Lattice gas on the body-centred tetragonal lattice, with a hard core, V₃, V₄ and V₅

The infinite body-centred tetragonal lattice consists of the integer points (x, y, z) with all three coordinates even or all odd, with metric R² = x² + y² + 3z². Each site has an occupation n = 0 or 1, and H = Σ V nᵢnⱼ, counting each pair once, with couplings labelled by symmetry class. No two particles may form a pair of class 1 or 2.

class | R² | example | pairs per site
1 | 4 | (0,0,0) to (2,0,0) | 2
2 | 5 | (0,0,0) to (1,1,1) | 4
3 | 8 | (0,0,0) to (2,2,0) | 2
4 | 12 | (0,0,0) to (0,0,2) | 1
5 | 13 | (0,0,0) to (3,1,1) | 8

Bound the least energy per site E₀ at each density θ from 0 to close packing, for (V₃, V₄, V₅) = (5, 1, −2), (4, 3, −1), (5, −2, 1), (10, 6, 1), (4, 1, 1) and (12, −8, 5).

With spatial averages θ = ⟨n⟩ and P = ⟨nᵢnⱼ⟩, the energy per site is E = 2V₃P₃ + V₄P₄ + 8V₅P₅. An inequality that holds in every state of a small cluster can be averaged over all the cluster's symmetry images. That makes it a linear constraint on these moments in any configuration, periodic or not. Below, a, b, c, … are the values on a cluster's sites, in order, and brackets give the classes of their pairs. Coexisting domains of two structures attain the chord between their points (θ, E). Kanamori's method proves a chord to be E₀ by writing E minus the chord as a sum of nonnegative terms.

For (5, 1, −2), E = 10P₃ + P₄ − 16P₅. A search of periodic cells suggests these structures, with moments (θ, P₃, P₄, P₅):
I: the empty lattice; (0, 0, 0, 0); E = 0
II: particles only where 2x + y ≡ 0 mod 5 (5-site cell, space group I4/m); (1/5, 0, 1/5, 1/10); E = −7/5
III: particles only where 3x − y ≡ 0 mod 8 (4-site cell, space group Immm); (1/4, 1/8, 1/4, 1/8); E = −1/2

On the pair a (0,0,0), b (0,0,2) [in class 4], L₁ = ⟨b(1−a)⟩ = θ − P₄ ≥ 0.
On the 9-site cluster a (0,0,0), b (2,0,0), c (0,2,0), d (−1,−1,1), e (1,−1,1), f (−1,1,1), g (3,1,1), k (1,3,1), l (0,0,2), add these lines, whose means follow the arrows:
  b + c + g + k → 4θ
  gk → P₃
  al → P₄
  −(ag + ak + bd + bf + bk + cd + ce + cg + gl + kl) → −10P₅
Over 51 allowed states the least sum is 0, so L₂ = 4θ + P₃ + P₄ − 10P₅ ≥ 0.
Chord I–II is exact, as E + 7θ = (3/5)L₁ + (8/5)L₂ + (42/5)P₃ ≥ 0.
On (0,0,0), (0,2,0), (3,1,1) [ab excluded; ac, bc in class 5], the integer N = a+b−c has ⟨N⟩ = θ and ⟨N²⟩ = 3θ − 4P₅, so N(N−1) ≥ 0 gives L₃ = θ − 2P₅ ≥ 0.
On the octahedron a (1,1,−1), b (0,0,0), c (2,0,0), d (0,2,0), e (2,2,0), f (1,1,1) [ab, ac, ad, ae, bc, bd, bf, ce, cf, de, df, ef excluded; be, cd in 3; af in 4], N = a+b+c+d+e+f has ⟨N⟩ = 6θ and ⟨N²⟩ = 6θ + 4P₃ + 2P₄, so (N−1)(N−2) ≥ 0 gives L₄ = 1 − 6θ + 2P₃ + P₄ ≥ 0.
Chord II–III is exact, as E − (18θ − 5) = 4L₁ + 8L₃ + 5L₄ ≥ 0.
On the tetrahedron a (0,0,0), b (2,0,0), c (1,−1,1), d (1,1,1) [all pairs excluded], only one particle fits, so L₅ = 1 − 4θ ≥ 0.
Also 1/4 − θ = (1/4)L₅, so III is close-packed.

So at chemical potential μ the ground state has θ = 1/5 for −7 < μ < 18. A linear program at fixed θ also bounds E₀, starting from the range that the one-site moment leaves each term alone (Fréchet's inequalities). The table gives its bound at the θ of II and III as larger clusters are admitted, and the worst gap there, relative to |E| = 7/5 of II.

θ | 1/5 | 1/4 | gap
each term alone (Fréchet) | −16/5 | −4 | 250%
plus L on ≤ 3 sites | −8/5 | −2 | 107%
plus L on ≤ 4 sites | −8/5 | −2 | 107%
plus L on ≤ 6 sites | −7/5 | −1/2 | 0
plus L on ≤ 9 sites | −7/5 | −1/2 | 0

For (4, 3, −1), E = 8P₃ + 3P₄ − 8P₅. The candidates are:
I: θ = 0, E = 0
IV: particles only where x − 4y + z ≡ 0 mod 12 (6-site cell, space group P-1); (1/6, 0, 0, 1/16); E = −1/2
II: θ = 1/5, E = −1/5
III: θ = 1/4, E = 3/4

On a (−1,1,−1), b (1,1,−1), c (−2,0,0), d (0,0,0), e (2,0,0), f (−2,2,0), g (2,2,0), k (0,4,0), l (−1,1,1), m (1,1,1), add:
  a + b + f + g + l + m → 6θ
  2(fk + gk) − (df + dg) → 2P₃
  al + bm → 2P₄
  −(ae + ak + bc + bk + cm + el + kl + km) − 2(ag + bf + fm + gl) → −16P₅
  ck + ek − (cg + ef) → 0, in a further class 7, with R² = 20
Over 66 allowed states the least sum is 0, so L₆ = 3θ + P₃ + P₄ − 8P₅ ≥ 0.
Chord I–IV is exact, as E + 3θ = L₆ + 7P₃ + 2P₄ ≥ 0.
Chord IV–II is exact, as E − (9θ − 2) = 2L₄ + L₆ + 3P₃ ≥ 0.
Chord II–III is exact, as E − (19θ − 4) = L₁ + 4L₃ + 4L₄ ≥ 0.
So θ = 1/6 for −3 < μ < 9 and θ = 1/5 for 9 < μ < 19. At θ = 1/4 the linear program's bound, with Fréchet's inequalities always kept, drops from 3/4 to 13/20 without L₃ and −3/4 without L₄. No other single L matters there.

For (5, −2, 1), E = 10P₃ − 2P₄ + 8P₅. The candidates are:
I: θ = 0, E = 0
V: particles only at (0,0,0), with periods (0,0,2), (4,0,0), (0,4,0) (8-site cell, space group P4/mmm); (1/8, 0, 1/8, 0); E = −1/4
VI: particles only where 3x − y ≡ 0 mod 12 (6-site cell, space group C2/m); (1/6, 0, 1/6, 1/24); E = 0
II: θ = 1/5, E = 2/5
III: θ = 1/4, E = 7/4

Chord I–V is exact, as E + 2θ = 2L₁ + 10P₃ + 8P₅ ≥ 0.
On a (0,−2,0), b (2,−2,0), c (0,0,0), d (2,0,0), e (0,2,0), f (2,2,0), g (−1,−1,1), k (1,−1,1), l (3,−1,1), m (−1,1,1), o (1,1,1), p (3,1,1), add:
  −(a + b + e + f + g + l + m + p) − 2(c + d + k + o) → −16θ
  ad + bc + cf + de + go + km + kp + lo → 8P₃
  al + am + ao + bg + bo + bp + cl + cp + dg + dm + eg + ek + ep + fk + fl + fm → 16P₅
Over 79 allowed states the least sum is −2, so L₇ = 1 − 8θ + 4P₃ + 8P₅ ≥ 0.
Chord V–VI is exact, as E − (6θ − 1) = 2L₁ + L₇ + 6P₃ ≥ 0.
On a (0,0,0), b (2,0,0), c (0,2,0), d (2,2,0), e (1,−1,1), f (−1,1,1), g (1,1,1) [ab, ac, ae, af, ag, bd, be, bg, cd, cf, cg, dg, eg, fg excluded; ad, bc, ef in 3; bf, ce, de, df in 5], N = a+b+c+d+e+f+g has ⟨N⟩ = 7θ and ⟨N²⟩ = 7θ + 6P₃ + 8P₅, so (N−1)(N−2) ≥ 0 gives L₈ = 1 − 7θ + 3P₃ + 4P₅ ≥ 0.
Chord VI–II is exact, as E − (12θ − 2) = 2L₁ + 2L₈ + 4P₃ ≥ 0.
On a (0,0,0), b (2,0,0), c (0,2,0), d (2,2,0), e (−1,1,1), f (1,1,1) [ab, ac, ae, af, bd, bf, cd, ce, cf, df, ef excluded; ad, bc in 3; be, de in 5], N = a+b+c+d+e+f has ⟨N⟩ = 6θ and ⟨N²⟩ = 6θ + 4P₃ + 4P₅, so (N−1)(N−2) ≥ 0 gives L₉ = 1 − 6θ + 2P₃ + 2P₅ ≥ 0.
Chord II–III is exact, as E − (27θ − 5) = 3L₁ + L₄ + 4L₉ ≥ 0.
So θ = 1/8 for −2 < μ < 6, θ = 1/6 for 6 < μ < 12 and θ = 1/5 for 12 < μ < 27. At θ = 1/4 the linear program's bound drops from 7/4 to 3/2 without L₉. No other single L matters there.

For (10, 6, 1), E = 20P₃ + 6P₄ + 8P₅. The candidates are:
I: θ = 0, E = 0
VII: particles only at (0,0,0), with periods (4,0,0), (0,4,0), (2,2,2) (8-site cell, space group I4/mmm); (1/8, 0, 0, 0); E = 0
VIII: particles only where 3x + 2y + 3z ≡ 0 mod 12 (6-site cell, space group C2/m); (1/6, 0, 0, 1/24); E = 1/3
II: θ = 1/5, E = 2
III: θ = 1/4, E = 5

Chord I–VII is exact, as E = 20P₃ + 6P₄ + 8P₅ ≥ 0.
Chord VII–VIII is exact, as E − (8θ − 1) = L₇ + 16P₃ + 6P₄ ≥ 0.
Chord VIII–II is exact, as E − (50θ − 8) = 6L₄ + 2L₈ + 2P₃ ≥ 0.
Chord II–III is exact, as E − (60θ − 10) = 6L₄ + 4L₉ ≥ 0.
So θ = 1/8 for 0 < μ < 8, θ = 1/6 for 8 < μ < 50 and θ = 1/5 for 50 < μ < 60. At θ = 1/4 the linear program's bound drops from 5 to 11/3 without L₄ and 19/4 without L₉. No other single L matters there.

For (4, 1, 1), E = 8P₃ + P₄ + 8P₅. The candidates are:
I: θ = 0, E = 0
VII: θ = 1/8, E = 0
VIII: θ = 1/6, E = 1/3
IX: particles only where x + y + z ≡ 0 mod 4 (4-site cell, space group I4/mmm); (1/4, 1/4, 0, 0); E = 2

Chord I–VII is exact, as E = 8P₃ + P₄ + 8P₅ ≥ 0.
Chord VII–VIII is exact, as E − (8θ − 1) = L₇ + 4P₃ + P₄ ≥ 0.
Chord VIII–IX is exact, as E − (20θ − 3) = L₄ + 2L₈ ≥ 0.
So θ = 1/8 for 0 < μ < 8 and θ = 1/6 for 8 < μ < 20.

For (12, −8, 5), E = 24P₃ − 8P₄ + 40P₅. The candidates are:
I: θ = 0, E = 0
V: θ = 1/8, E = −1
VI: θ = 1/6, E = 1/3
X: particles only at (0,0,0), with periods (2,2,0), (2,−2,0), (0,0,2) (4-site cell, space group P4/mmm); (1/4, 1/4, 1/4, 0); E = 4

Chord I–V is exact, as E + 8θ = 8L₁ + 24P₃ + 40P₅ ≥ 0.
Chord V–VI is exact, as E − (32θ − 5) = 8L₁ + 5L₇ + 4P₃ ≥ 0.
Chord VI–X is exact, as E − (44θ − 7) = 8L₁ + 3L₇ + 4L₈ ≥ 0.
So θ = 1/8 for −8 < μ < 32 and θ = 1/6 for 32 < μ < 44.

The searches whose results were kept took 0.4 s, with candidate clusters and inequalities already listed.